Barta bounds for the 5dσ level of CH⁶⁺ at R = 4

An electron in ℝ³ has H = −½Δ − 6/r_A − 1/r_B in atomic units, with A and B fixed 4 apart. With ξ = (r_A+r_B)/4 and η = (r_B−r_A)/4, 5dσ is f(ξ)g(η), where f has 2 nodes and g has 2 nodes. We enclose its energy E without any integral.

Bounds are rounded outwards (lower ones down, upper ones up). Gaps come from the printed bounds.

For E = −(1/8)p², 2r_Ar_B(H−E) acts on fg as the sum of
X = −(ξ²−1)∂² − 2ξ∂ + p²(ξ²−1) − 28ξ and Y = −(1−η²)∂² + 2η∂ + p²(1−η²) − 20η.
X's third eigenvalue α and Y's third β grow with p and cancel at 5dσ, so α + β ≥ 0 at some p proves E ≥ −(1/8)p². Barta's inequality, applied between the nodes, keeps them within the ranges of Xf/f and Yg/g for trial functions with the right numbers of nodes. These ratios have poles unless Xf and Yg vanish at the nodes.

From below, take p = 2.7075, t = (ξ−1)/(ξ+1) in [0,1), and f = (ξ+1)^(4.1709) e^(−2.7075ξ)h(t). Then Xf/f has the term (5.415×5.1709 − 28)ξ ≥ 0.0004235, and the rest is −26.7563 − 17.3964t − [t(1−t)²h″ + (1 − 4.4882t − 7.3418t²)h′]/h. Put h = (t−0.08838)(t−0.33336)exp(∫v dt) with v ≈ 0.3720 − 0.0771t, which makes Xf vanish at 0.08838 and 0.33336. That makes the rest
−12.8138 − 0.1689t + 0.5254t² − 0.4395t³ + 0.0692t⁴ − 0.0059t⁵,
whose turning and end values are −12.8138 at t = 0, −12.8300 at 0.22, −12.8096 at 0.72 and −12.8334 at 1. Adding the ξ term's 0.0004235, α ≥ −12.833.
Put g = (η−0.5002)(η−0.9125)exp(∫v dη) with v = ℓ + (η−0.5002)(η−0.9125)(0.1353), where ℓ ≈ 3.1715 − 0.1579η has the least degree that makes Yg vanish at 0.5002 and 0.9125. Then Yg/g = 7.3306 − 20η − 7.3306η² − (1−η²)(10.1050 − 1.9864η + 0.9967η² − 0.0944η³ + 0.0183η⁴) + 2η(3.2333 − 0.3490η + 0.1353η²) − (−15.6327 − 11.6987η + 1.0139η² − 0.5412η³), the last bracket coming from differentiating the factor (η−0.5002)(η−0.9125). That is
12.8583 + 0.1517η + 0.0657η² − 1.0802η³ + 0.9784η⁴ − 0.0944η⁵ + 0.0183η⁶,
whose turning and end values are 14.9437 at η = −1, 12.8404 at −0.18, 12.8882 at 0.30, 12.8430 at 0.78 and 12.8978 at 1. So β ≥ 12.840, α + β ≥ 0.007, and E ≥ −(1/8)(2.7075)² ≥ −0.9164. Here and below, coefficients are shown rounded, but each step and value uses the exact ones.

From above, take p = 2.685, and f = (ξ+1)^(4.214) e^(−2.685ξ)h(t). Then Xf/f has the term (5.37×5.214 − 28)ξ ≤ −0.00082, and the rest is −26.8432 − 17.7578t − [t(1−t)²h″ + (1 − 4.312t − 7.428t²)h′]/h. Put h = (t−0.0906)(t−0.3379)exp(∫v dt) with v ≈ 0.3927 − 0.0915t, which makes Xf vanish at 0.0906 and 0.3379. That makes the rest
−13.2389 − 0.1438t + 0.4956t² − 0.5282t³ + 0.0886t⁴ − 0.0084t⁵,
whose turning and end values are −13.2389 at t = 0, −13.2519 at 0.22, −13.2476 at 0.49 and −13.3350 at 1. Adding the ξ term's −0.00082, α ≤ −13.239.
Put g = (η−0.499)(η−0.913)exp(∫v dη) with v = ℓ + (η−0.499)(η−0.913)(0.519), where ℓ ≈ 3.0915 − 0.0232η has the least degree that makes Yg vanish at 0.499 and 0.913. Then Yg/g = 7.2092 − 20η − 7.2092η² − (1−η²)(10.3191 − 3.9941η + 4.0260η² − 0.7848η³ + 0.2694η⁴) + 2η(3.3279 − 0.7560η + 0.519η²) − (−16.2386 − 10.2244η + 1.5585η² − 2.076η³)
= 13.1287 + 0.8744η − 3.9867η² − 0.0953η³ + 3.7566η⁴ − 0.7848η⁵ + 0.2694η⁶,
whose turning and end values are 13.1737 at η = −1, 11.6614 at −0.70, 13.1771 at 0.11, 12.5503 at 0.73 and 13.1623 at 1. So β ≤ 13.178, α + β ≤ −0.061, and E ≤ −(1/8)(2.685)² ≤ −0.901.

At p = 2.7075, α's floor −12.833 becomes −15.46 with the node 0.08838 at 0.07838, −45.86 with the node 0.08838 at 0.09838, −38.91 with the node 0.33336 at 0.32336 and −14.39 with the node 0.33336 at 0.34336. At p = 2.7075, β's floor 12.840 becomes 8.49 with the node 0.5002 at 0.4502, −2.69 with the node 0.5002 at 0.5502, −62.73 with the node 0.9125 at 0.8625, −176.49 with the node 0.9125 at 0.9625 and 12.65 without the coefficient 0.1353. Without (ξ+1)^(4.1709), Xf/f would fall like −22.585ξ and give no bound.

Tuning p, the nodes and the polynomials in the two exponents, of the listed degrees in t and η, gives these bounds on E. It starts from a fit to the finite-difference results below. The slack is how far the floors lie under α and β at the true p.
degrees | lower | upper | gap/(−E) | slack under α, β | time
2, 2 | −0.919 | −0.875 | 4.8% | 0.009, 0.2 | 0.1 s
2, 3 | −0.916 | −0.903 | 1.4% | 0.009, 0.06 | 0.1 s
3, 4 | −0.9147 | −0.9106 | 0.45% | 0.0001, 0.03 | 0.1 s
3, 5 | −0.9142 | −0.9126 | 0.18% | 0.0001, 0.01 | 0.1 s
4, 6 | −0.91401 | −0.91345 | 0.061% | 2×10⁻⁵, 0.005 | 0.2 s
5, 8 | −0.913894 | −0.913803 | 0.010% | <10⁻⁶, 0.001 | 0.3 s
6, 10 | −0.913873 | −0.913856 | 0.0019% | <10⁻⁶, 0.0002 | 0.2 s

Finite differences, uncertified, give E ≈ −0.913865 and α = −β ≈ −12.89, with f vanishing at t ≈ 0.089 and 0.334 and g vanishing at η ≈ 0.501 and 0.913.